Anticommuting sets for the Ising model in a tilted field on an infinite chain with third-neighbour bonds

Each site has a spin ½ with Pauli matrices X, Y, Z, and a string is a product of these. H is the sum of h over all shifts of the site numbers. Enclose the ground-state energy per site, e₀, for
  (a) h = −2Z₁Z₂ − 2Z₁Z₄ − 3X₁ − 2Z₁
  (b) h = 2Z₁Z₂ + 3Z₁Z₄ − X₁ − Z₁
  (c) h = −2Z₁Z₂ − 2Z₁Z₄ − 5X₁ − Z₁

Bounds are rounded outwards (lower ones down, upper ones up). Percentages come from the rounded numbers as printed.

(a) Giving each term its own lowest eigenvalue, e₀ ≥ −9. After averaging the state over shifts, a string and its shifts have the same mean. These terms anticommute:
  Z₁Z₂ with X₁, X₂
  Z₁Z₄ with X₁, X₄
  X₁ with Z₁
A sum Σ aP of mutually anticommuting strings squares to Σ a², so it is at least −√(Σ a²). Splitting the terms into such groups,
  −3X₁ − 2Z₁ ≥ −√(9 + 4) = −√13
  −2Z₁Z₂ − 2Z₁Z₄ ≥ −4 (term by term)
and e₀ ≥ −4 − √13 ≥ −7.6056.

Putting a = ⟨P⟩ gives Σ⟨P⟩² ≤ 1 on any such set. These inequalities can be added with weights, even where the sets overlap. The weighted sets
  1 × {X₁, Z₁}
  1 × {Z₁Z₂, X₁}
  1 × {Z₁Z₄, X₁}
add up to ⟨Z₁Z₂⟩² + ⟨Z₁Z₄⟩² + 3⟨X₁⟩² + ⟨Z₁⟩² ≤ 3. By Cauchy–Schwarz, with each squared coupling divided by its coefficient in that sum,
  ⟨h⟩² ≤ 3·(4 + 4 + 9/3 + 4) = 45,
so e₀ ≥ −3√5 ≥ −6.7083.

For an upper bound, take these blocks side by side (unnormalized, with Z = 1 on ↑), repeated every two sites:
  6|↑⟩ + |↓⟩ on site 1, with ⟨X₁⟩ = 12/37, ⟨Z₁⟩ = 35/37
  6|↑⟩ + |↓⟩ on site 2, with ⟨X₂⟩ = 12/37, ⟨Z₂⟩ = 35/37
A term's mean is the product of its parts' means in the blocks. The terms of h and of its shift by 1 give e₀ ≤ [−2·(35/37)·(35/37) − 2·(35/37)·(35/37) − 3·(12/37) − 2·(35/37) − 2·(35/37)·(35/37) − 2·(35/37)·(35/37) − 3·(12/37) − 2·(35/37)]/2 = −8822/1369 ≤ −6.4441.

Hence −6.7083 ≤ e₀ ≤ −6.4441, a gap of 4.1% of the trial energy's depth below the spectrum's mean (at 0). A ring of 12 sites gives −6.450 (uncertified).

(b) Term by term, e₀ ≥ −7. Grouping the terms,
  −X₁ + 3Z₁Z₄ ≥ −√(1 + 9) = −√10
  −Z₁ + 2Z₁Z₂ ≥ −3 (term by term)
and e₀ ≥ −3 − √10 ≥ −6.1623.

The weighted sets
  1 × {X₁, Z₁}
  2 × {Z₁Z₂, X₁}
  3 × {Z₁Z₄, X₁}
add up to 2⟨Z₁Z₂⟩² + 3⟨Z₁Z₄⟩² + 6⟨X₁⟩² + ⟨Z₁⟩² ≤ 6. By Cauchy–Schwarz,
  ⟨h⟩² ≤ 6·(4/2 + 9/3 + 1/6 + 1) = 37,
so e₀ ≥ −√37 ≥ −6.0828.

For an upper bound, start from the state with Z₁ = X₂ = 1, repeated every two sites. With c = cos θ and s = sin θ, U = exp(iθG/2) has U†PU = cP + i·sPG if P anticommutes with G. Apply U, with all its repeats, in turn for
  G = Y₂, c₁ = 3/5, s₁ = −4/5
  G = Y₂Z₃, c₂ = 15/17, s₂ = −8/17
Only products of the fixed strings have nonzero means in the starting state, so ⟨Z₁Z₂⟩ = ⟨Z₁Z₄⟩ = ⟨Z₂Z₃⟩ = ⟨Z₂Z₅⟩ = ⟨Z₂⟩ = s₁c₂ + c₁s₂ = −84/85, ⟨X₁⟩ = 0, ⟨Z₁⟩ = 1, ⟨X₂⟩ = c₁c₂ − s₁s₂ = 13/85. The terms of h and of its shift by 1 give e₀ ≤ [2·(−84/85) + 3·(−84/85) − 1 + 2·(−84/85) + 3·(−84/85) − 13/85 + 84/85]/2 = −427/85 ≤ −5.0235.

Hence −6.0828 ≤ e₀ ≤ −5.0235, a gap of 21% of the trial energy's depth below the spectrum's mean (at 0). A ring of 12 sites gives −5.051.

(c) Term by term, e₀ ≥ −10. Grouping the terms,
  −5X₁ − 2Z₁Z₂ ≥ −√(25 + 4) = −√29
  −Z₁ − 2Z₁Z₄ ≥ −3 (term by term)
and e₀ ≥ −3 − √29 ≥ −8.3852.

The weighted sets
  1 × {X₁, Z₁}
  2 × {Z₁Z₂, X₁}
  2 × {Z₁Z₄, X₁}
add up to 2⟨Z₁Z₂⟩² + 2⟨Z₁Z₄⟩² + 5⟨X₁⟩² + ⟨Z₁⟩² ≤ 5. By Cauchy–Schwarz,
  ⟨h⟩² ≤ 5·(4/2 + 4/2 + 25/5 + 1) = 50,
so e₀ ≥ −5√2 ≥ −7.0711.

For an upper bound, take the state, repeated every two sites:
  7|↑↑⟩ + 2|↑↓⟩ + 2|↓↑⟩ + |↓↓⟩ on sites 2 and 5, with ⟨X₂⟩ = ⟨X₅⟩ = 16/29, ⟨Z₂⟩ = ⟨Z₅⟩ = 24/29, ⟨Z₂Z₅⟩ = 21/29
The terms of h and of its shift by 1 give e₀ ≤ [−2·(24/29)·(24/29) − 2·(24/29)·(24/29) − 5·(16/29) − 24/29 − 2·(24/29)·(24/29) − 2·(21/29) − 5·(16/29) − 24/29]/2 = −5353/841 ≤ −6.3650.

Hence −7.0711 ≤ e₀ ≤ −6.3650, a gap of 11% of the trial energy's depth below the spectrum's mean (at 0). A ring of 12 sites gives −6.401.